A Jastrow factor for the transverse-field Ising model on a triangle with a tail

Each site has a spin ½ with Pauli matrices X, Y, Z, and a string is a product of these. Enclose the lowest eigenvalue E₀ of
  (a) H = −2Z₁Z₂ − Z₁Z₃ − Z₂Z₃ − 2Z₃Z₄ − 5X₁ − 5X₂ − 2X₃ − 5X₄
  (b) H = −Z₁Z₂ − Z₁Z₃ − Z₂Z₃ − Z₃Z₄ − 2X₁ − 2X₂ − 2X₃ − 2X₄

Bounds are rounded outwards (lower ones down, upper ones up). Percentages come from the rounded numbers as printed.

(a) Call a bond broken if its ZZ term is positive, and let ψ be the product of a factor x for each broken bond. No off-diagonal element of H is positive, so the least value of Hψ/ψ is a lower bound (Barta). Flipping a spin multiplies ψ by x for each of its bonds that breaks, and by 1/x for each that heals. Divide the size of each ZZ coupling into shares for its first and second site. Then Hψ/ψ is a sum over sites of a field term, the coefficient of X times those factors, and a bond term, the shares of the broken bonds minus those of the others. Each site can be minimized separately. Take
bond | x | shares of its two sites
1–2 | 4/5 | 1, 1
1–3 | 7/8 | 3/4, 1/4
2–3 | 7/8 | 3/4, 1/4
3–4 | 3/4 | 1/2, 3/2
Each line names a site's bonds, and gives its field term plus its bond term for every pattern, in binary order with 1 for broken (00, 01, 10, 11 for two bonds):
  sites 1 (1–2, 1–3) and 2 (1–2, 2–3), x = (4/5, 7/8), shares (1, 3/4): −7/2 − 7/4, −32/7 − 1/4, −175/32 + 1/4, −50/7 + 7/4; least −151/28
  site 3 (1–3, 2–3, 3–4), x = (7/8, 7/8, 3/4), shares (1/4, 1/4, 1/2): −147/128 − 1, −49/24, −3/2 − 1/2, −8/3 + 1/2, −3/2 − 1/2, −8/3 + 1/2, −96/49, −512/147 + 1; least −365/147
  site 4 (3–4), x = (3/4), shares (3/2): −15/4 − 3/2, −20/3 + 3/2; least −21/4
So E₀ ≥ −151/28 − 151/28 − 365/147 − 21/4 ≥ −18.5188.

For an upper bound, take these blocks side by side (unnormalized, with Z = 1 on ↑):
  5|↑↑⟩ + 4|↑↓⟩ + 4|↓↑⟩ + 5|↓↓⟩ on sites 1 and 2, with ⟨X₁⟩ = ⟨X₂⟩ = 40/41, ⟨Z₁⟩ = ⟨Z₂⟩ = 0, ⟨Z₁Z₂⟩ = 9/41
  4|↑↑⟩ + 3|↑↓⟩ + 3|↓↑⟩ + 4|↓↓⟩ on sites 3 and 4, with ⟨X₃⟩ = ⟨X₄⟩ = 24/25, ⟨Z₃⟩ = 0, ⟨Z₃Z₄⟩ = 7/25
A term's mean is the product of its parts' means in the blocks. This gives ⟨H⟩ = −2·(9/41) − 2·(7/25) − 5·(40/41) − 5·(40/41) − 2·(24/25) − 5·(24/25) ≤ −17.4751.

Hence −18.5188 ≤ E₀ ≤ −17.4751, a gap of 6.0% of the trial energy's depth below the spectrum's mean (at 0). Numerically (uncertified) E₀ ≈ −17.6759, so the lower bound has 81% of the slack.

(b) Take
bond | x | shares of its two sites
1–2 | 3/4 | 1/2, 1/2
1–3 | 4/5 | 1/2, 1/2
2–3 | 4/5 | 1/2, 1/2
3–4 | 3/4 | 1/2, 1/2
The site terms are
  sites 1 (1–2, 1–3) and 2 (1–2, 2–3), x = (3/4, 4/5), shares (1/2, 1/2): −6/5 − 1, −15/8, −32/15, −10/3 + 1; least −7/3
  site 3 (1–3, 2–3, 3–4), x = (4/5, 4/5, 3/4), shares (1/2, 1/2, 1/2): −24/25 − 3/2, −128/75 − 1/2, −3/2 − 1/2, −8/3 + 1/2, −3/2 − 1/2, −8/3 + 1/2, −75/32 + 1/2, −25/6 + 3/2; least −8/3
  site 4 (3–4), x = (3/4), shares (1/2): −3/2 − 1/2, −8/3 + 1/2; least −13/6
So E₀ ≥ −7/3 − 7/3 − 8/3 − 13/6 = −19/2 = −9.5.

For an upper bound, start from the state with X₁ = X₂ = X₃ = X₄ = 1. With c = cos θ and s = sin θ, U = exp(iθG/2) has U†PU = cP + i·sPG if P anticommutes with G. Apply U in turn for
  G = Z₁Y₂, c₁ = 24/25, s₁ = 7/25
  G = Z₁Y₃, c₂ = 24/25, s₂ = 7/25
  G = Z₂Y₃, c₃ = 24/25, s₃ = 7/25
  G = Z₃Y₄, c₄ = 24/25, s₄ = 7/25
Only products of the fixed strings have nonzero means in the starting state, so ⟨Z₁Z₂⟩ = s₁ = 7/25, ⟨Z₁Z₃⟩ = s₂c₃ + s₁c₂s₃ = 5376/15625, ⟨Z₂Z₃⟩ = s₁s₂c₃ + c₂s₃ = 5376/15625, ⟨Z₃Z₄⟩ = s₄ = 7/25, ⟨X₁⟩ = c₁c₂ = 576/625, ⟨X₂⟩ = c₁c₃ = 576/625, ⟨X₃⟩ = c₂c₃c₄ − s₁s₂s₃c₄ = 337368/390625, ⟨X₄⟩ = c₄ = 24/25. This gives ⟨H⟩ = −7/25 − 5376/15625 − 5376/15625 − 7/25 − 2·(576/625) − 2·(576/625) − 2·(337368/390625) − 2·(24/25) ≤ −8.5818.

Hence −9.5 ≤ E₀ ≤ −8.5818, a gap of 11% of the trial energy's depth below the spectrum's mean (at 0). Numerically E₀ ≈ −8.5985, so the lower bound has 98% of the slack.